Contact wells on a network of wires

(a) A network has the vertices A, B, C, D, wires of lengths AB = 1, AC = 2 and BD = 2, and one infinite lead at C and one infinite lead at D. A continuous ψ on it has the energy ∫ψ′² − Σgᵢψ(i)², with g = (1, 1, 1, 2) at the vertices. Enclose the lowest energy E₀.
(b) As in (a), with g = (2, 1, 1, 2).
(c) As in (a), with g = (3, 1, 1, 2).

Bounds are rounded outwards (lower ones down, upper ones up). Gaps and percentages come from the rounded numbers as printed.

(a) At fixed values v on the wells, the least ∫(ψ′² + κ²ψ²) is κv·Mv. A stretch of length L adds coth κL to M's diagonal at both ends and −1/sinh κL between them, and a half-line adds 1. So E₀ ≥ −κ² exactly when κM − diag g ≥ 0, and as no off-diagonal entry is positive it is enough that κ(Mv)ᵢ ≥ gᵢvᵢ for one positive v. Rational e^κ makes M rational.

κ = ln(7/2) gives (coth, 1/sinh) = (53/45, 28/45) for L = 1 and (2417/2385, 392/2385) for L = 2. With v = (1, 1, 1, 1),
  (670/477) ln(7/2) ≥ 1, as (Mv)₁ = 1742/795 − 28/45 − 392/2385 = 670/477
  (670/477) ln(7/2) ≥ 1, as (Mv)₂ = −28/45 + 1742/795 − 392/2385 = 670/477
  (98/53) ln(7/2) ≥ 1, as (Mv)₃ = −392/2385 + 4802/2385 = 98/53
  (98/53) ln(7/2) ≥ 2, as (Mv)₄ = −392/2385 + 4802/2385 = 98/53
so E₀ ≥ −ln²(7/2) > −1.570.

κ = ln 3 gives (coth, 1/sinh) = (5/4, 3/4) for L = 1 and (41/40, 9/40) for L = 2. With v = (1, 1, 1, 2),
  (13/10) ln 3 ≥ 1, as (Mv)₁ = 91/40 − 3/4 − 9/40 = 13/10
  (43/40) ln 3 ≥ 1, as (Mv)₂ = −3/4 + 91/40 − 9/20 = 43/40
  (9/5) ln 3 ≥ 1, as (Mv)₃ = −9/40 + 81/40 = 9/5
  (153/40) ln 3 ≥ 4, as (Mv)₄ = −9/40 + 81/20 = 153/40
so E₀ ≥ −ln²3 > −1.207.

κ = ln(11/4) gives (coth, 1/sinh) = (137/105, 88/105) for L = 1 and (14897/14385, 3872/14385) for L = 2. Then v = (1, 1, 0, 3) has Mv = (4322/2877, 9994/14385, −3872/14385, 83974/14385), and κv·Mv = (4322/2877 + 9994/14385 + 83974/4795) ln(11/4) < 1 + 1 + 18 = Σgv². So E₀ ≤ −ln²(11/4) < −1.023.

So −1.207 ≤ E₀ ≤ −1.023, a gap of 18% of |E₀|. Numerically (uncertified) E₀ ≈ −1.0510. On the same scale the lower bounds −1.570 and −1.207 miss it by 49% and 15%, and the upper by 2.7%.

(b) κ = ln 4 gives (coth, 1/sinh) = (17/15, 8/15) for L = 1 and (257/255, 32/255) for L = 2. With v = (1, 1, 1, 1),
  (126/85) ln 4 ≥ 2, as (Mv)₁ = 182/85 − 8/15 − 32/255 = 126/85
  (126/85) ln 4 ≥ 1, as (Mv)₂ = −8/15 + 182/85 − 32/255 = 126/85
  (32/17) ln 4 ≥ 1, as (Mv)₃ = −32/255 + 512/255 = 32/17
  (32/17) ln 4 ≥ 2, as (Mv)₄ = −32/255 + 512/255 = 32/17
so E₀ ≥ −ln²4 > −1.922.

κ = ln(10/3) gives (coth, 1/sinh) = (109/91, 60/91) for L = 1 and (10081/9919, 1800/9919) for L = 2. With v = (3, 2, 1, 2),
  (51006/9919) ln(10/3) ≥ 6, as (Mv)₁ = 65886/9919 − 120/91 − 1800/9919 = 51006/9919
  (20704/9919) ln(10/3) ≥ 2, as (Mv)₂ = −180/91 + 43924/9919 − 3600/9919 = 20704/9919
  (14600/9919) ln(10/3) ≥ 1, as (Mv)₃ = −5400/9919 + 20000/9919 = 14600/9919
  (400/109) ln(10/3) ≥ 4, as (Mv)₄ = −3600/9919 + 40000/9919 = 400/109
so E₀ ≥ −ln²(10/3) > −1.450.

κ = ln 3 gives (coth, 1/sinh) = (5/4, 3/4) for L = 1 and (41/40, 9/40) for L = 2. Then v = (2, 1, 0, 1) has Mv = (19/5, 11/20, −9/20, 9/5), and κv·Mv = (38/5 + 11/20 + 9/5) ln 3 < 8 + 1 + 2 = Σgv². So E₀ ≤ −ln²3 < −1.206.

So −1.450 ≤ E₀ ≤ −1.206, a gap of 19% of |E₀|. Numerically (uncertified) E₀ ≈ −1.2693. On the same scale the lower bounds −1.922 and −1.450 miss it by 51% and 14%, and the upper by 5.0%.

(c) κ = ln 7 gives (coth, 1/sinh) = (25/24, 7/24) for L = 1 and (1201/1200, 49/1200) for L = 2. With v = (1, 1, 1, 1),
  (171/100) ln 7 ≥ 3, as (Mv)₁ = 817/400 − 7/24 − 49/1200 = 171/100
  (171/100) ln 7 ≥ 1, as (Mv)₂ = −7/24 + 817/400 − 49/1200 = 171/100
  (49/25) ln 7 ≥ 1, as (Mv)₃ = −49/1200 + 2401/1200 = 49/25
  (49/25) ln 7 ≥ 2, as (Mv)₄ = −49/1200 + 2401/1200 = 49/25
so E₀ ≥ −ln²7 > −3.79.

κ = ln 5 gives (coth, 1/sinh) = (13/12, 5/12) for L = 1 and (313/312, 25/312) for L = 2. With v = (3, 1, 1, 1),
  (899/156) ln 5 ≥ 9, as (Mv)₁ = 651/104 − 5/12 − 25/312 = 899/156
  (59/78) ln 5 ≥ 1, as (Mv)₂ = −5/4 + 217/104 − 25/312 = 59/78
  (275/156) ln 5 ≥ 1, as (Mv)₃ = −25/104 + 625/312 = 275/156
  (25/13) ln 5 ≥ 2, as (Mv)₄ = −25/312 + 625/312 = 25/13
so E₀ ≥ −ln²5 > −2.60.

κ = ln(9/2) gives (coth, 1/sinh) = (85/77, 36/77) for L = 1 and (6577/6545, 648/6545) for L = 2. Then v = (3, 1, 0, 0) has Mv = (498/85, 4622/6545, −1944/6545, −648/6545), and κv·Mv = (1494/85 + 4622/6545) ln(9/2) < 27 + 1 = Σgv². So E₀ ≤ −ln²(9/2) < −2.26.

So −2.60 ≤ E₀ ≤ −2.26, a gap of 14% of |E₀|. Numerically (uncertified) E₀ ≈ −2.359. On the same scale the lower bounds −3.79 and −2.60 miss it by 61% and 10%, and the upper by 4.2%.